The lowest S level of three bosons on a centre of charge 2: Temple's bound with correlated Gaussians

Three identical spinless bosons of unit mass and charge −1 move around a fixed charge Z = 2. In the continuum and in atomic units, H = Σᵢ(pᵢ²/2 − 2/rᵢ) + Σᵢ<ⱼ 1/rᵢⱼ. The sector S has L = 0 and even parity, with multiplets at E₁ ≤ E₂ ≤ … (by min–max, so that Eₖ is the continuum's edge if there are fewer than k). Enclose E₁.

Bounds and ranges are rounded outwards (lower ends down, upper ends up), with c and η rounded up, and ρ − U down. The tables' gaps and shares come from the printed numbers.

Without repulsion S begins with 1s³ at −6; 1s²2s at −4.5. With hydrogenic orbitals of charge ζ, the repulsion in 1s³ S is, in Slater integrals, 3F⁰(1s,1s) = (15/8)ζ ≤ 1.8750ζ. So E₁ ≤ (3/2)(ζ² − 4ζ) + 1.8750ζ, or −2.835 at ζ = 1.38. Temple's inequality needs a proved ρ ≤ E₂ above the trial energy U, and −4.5 falls 1.7 short of this one. Bazley's inequality 1/r₁₂ ≥ P(P r₁₂ P)⁻¹P gives solvable Hamiltonians below H, where P projects on pairs from a set of hydrogenic and compact Slater-type orbitals. All omitted orbitals of each l are lowered to the first of them (marked ≥) and feel no repulsion, so the lowest state that uses one is infinitely degenerate, and caps every bound.
orbitals | states | cap (core + omitted orbitals) | E₁ ≥ | E₂ ≥
no repulsion | – | – | −6 | −4.5
1s–2s | 4 | S + ≥3s at −3.291 | −3.312 | −3.291
1s–4s + 2 compact | 40 | S + ≥5s at −3.061 | −3.191 | −3.061
1s–4s + 5 compact | 84 | S + ≥5s at −3.015 | −3.113 | −3.015
1s–8s, 2p + 5 compact | 297 | S + ≥9s at −2.958 | −3.104 | −2.958
1s–10s, 2p + 9 compact | 671 | S + ≥11s at −2.936 | −3.079 | −2.936
1s–12s, 2p + 25 compact | 3015 | S + ≥13s at −2.923 | −3.064 | −2.923
Shells beyond n = 12 weren't tried.
We take ρ = −2.923.

Let ψ be a normalized sum of Gaussians exp(−Σ aᵢⱼ rᵢ·rⱼ), projected on S. Put U = ⟨H⟩, R = (H − U)ψ and σ = ‖R‖. No spectrum lies between E₁ and ρ, so ⟨(H − E₁)(H − ρ)⟩ ≥ 0, which is Temple's E₁ ≥ U − σ²/(ρ − U). Gaussians lack cusps, so it can pay to discount R at high momenta. Inserting a weight 1/(H + c) > 0 replaces σ² by (ρ + c)⟨R,(H + c)⁻¹R⟩. Split H into kinetic and potential energy, T + V. In this sector H ≥ −3.064, so a dilation gives 0.82T + V ≥ −3.064/0.82. Hence H + c ≥ 0.18(T + 0.4) for c = 3.809 ≥ 0.18 × 0.4 + 3.064/0.82. As (ρ + c)/0.18 ≤ 4.93, the weighted bound is E₁ ≥ U − 4.93η/(ρ − U), for any η ≥ ⟨R,(T + 0.4)⁻¹R⟩. In ball arithmetic, with gaps relative to a binding energy of about 0.147:
Gaussians | U | ρ − U | σ² | Temple | η | weighted | its gap | seconds
1 | −2.70 | not positive | 7.79 | no bound | 0.373 | no bound | – | 0.03
5 | −3.0226 | 0.0996 | 4.49 | −48.2 | 0.0281 | −4.42 | 951% | 0.1
20 | −3.0496 | 0.126 | 0.994 | −10.94 | 0.00143 | −3.1056 | 38% | 1
60 | −3.051113 | 0.128 | 0.333 | −5.66 | 6.05×10⁻⁵ | −3.05345 | 1.6% | 2.8
150 | −3.0511670 | 0.128 | 0.107 | −3.888 | 2.52×10⁻⁶ | −3.0512641 | 0.066% | 9.8
350 | −3.05116903 | 0.128 | 0.0181 | −3.193 | 3.04×10⁻⁷ | −3.0511808 | 0.0080% | 37

To get η, use 1/(T + 0.4) ≤ 2.61 Σ t·exp(−tT) over t = 1, 0.1, …. For three of the bases, here is ⟨R,exp(−tT)R⟩ with its rounded share of the sum. At all smaller t it's replaced by σ².
t | five Gaussians | 60 Gaussians | 350 Gaussians
1 | 0.00194 (18%) | 1.14×10⁻⁶ (4.9%) | 5.03×10⁻⁹ (4.3%)
0.1 | 0.0351 (33%) | 5.36×10⁻⁵ (23%) | 3.73×10⁻⁷ (32%)
0.01 | 0.306 (28%) | 7.93×10⁻⁴ (34%) | 4.35×10⁻⁶ (37%)
0.001 | 1.75 (16%) | 0.00535 (23%) | 1.86×10⁻⁵ (16%)
10⁻⁴ | – | 0.0223 (9.6%) | 6.49×10⁻⁵ (5.6%)
10⁻⁵ | – | 0.0766 (3.3%) | 2.64×10⁻⁴ (2.3%)
10⁻⁶ | – | – | 8.98×10⁻⁴ (0.77%)
the rest | 4.49 (4.6%) | 0.333 (1.6%) | 0.0181 (1.7%)

The last bound loses 4.93 × 3.04×10⁻⁷/0.128 = 1.17×10⁻⁵, where Temple's loses 0.0181/0.128 = 0.141. Down the ladder the residual's effective kinetic energy σ²/η runs 21, 160, 700, 5500, 42000, 60000, against ⟨T⟩ ≈ 3.05. The earlier U lie 0.94, 1.0, 1.1, 0.93 and 0.81 times their η above the last U, whereas the bound has to allow for an error of 38.5η. The weighted bound first beats the comparison's −3.064 at 60 Gaussians. With ρ = −4.5, −3.291 or −3.061 there would be no bound. Choosing the share of T and c afresh, the last gap would be 0.025% with ρ = −3.015, 0.011% with ρ = −2.958, 0.0088% with ρ = −2.936 and 0.0071% if ρ reached −2.903, a separate upper bound on E₂.

Thus −3.0511808 ≤ E₁ ≤ −3.05116903, with the lower bound from the weighted column at 350 Gaussians. The S continuum starts at the lowest S level of two bosons, which a separate calculation puts in [−2.903726, −2.903724]. So E₁ is bound by 0.147443 to 0.147457. By Eckart, at most (U − E₁)/(ρ − E₁) ≤ 1.18×10⁻⁵/0.128 ≤ 9.3×10⁻⁵ of ψ's weight is in other levels. Uncertified, ψ has ⟨rᵢ⟩ = 1.288, ⟨rᵢⱼ⟩ = 2.017, ⟨1/rᵢ⟩ = 1.3711 and ⟨1/rᵢⱼ⟩ = 0.7081, so ⟨V⟩ = −6 × 1.3711 + 3 × 0.7081 ≈ −6.102.

The same method at other charges:
Z | ρ without repulsion | ρ with Bazley's | Gaussians | U | η | weighted
4 | −18 | −14.26 | 350 | −17.29995119 | 5.35×10⁻⁷ | −17.29995812
6 | −40.5 | −34.61 | 350 | −43.55161306 | 8.05×10⁻⁷ | −43.55162178
10 | −112.5 | −102.31 | 350 | −132.0532414 | 1.72×10⁻⁶ | −132.0532606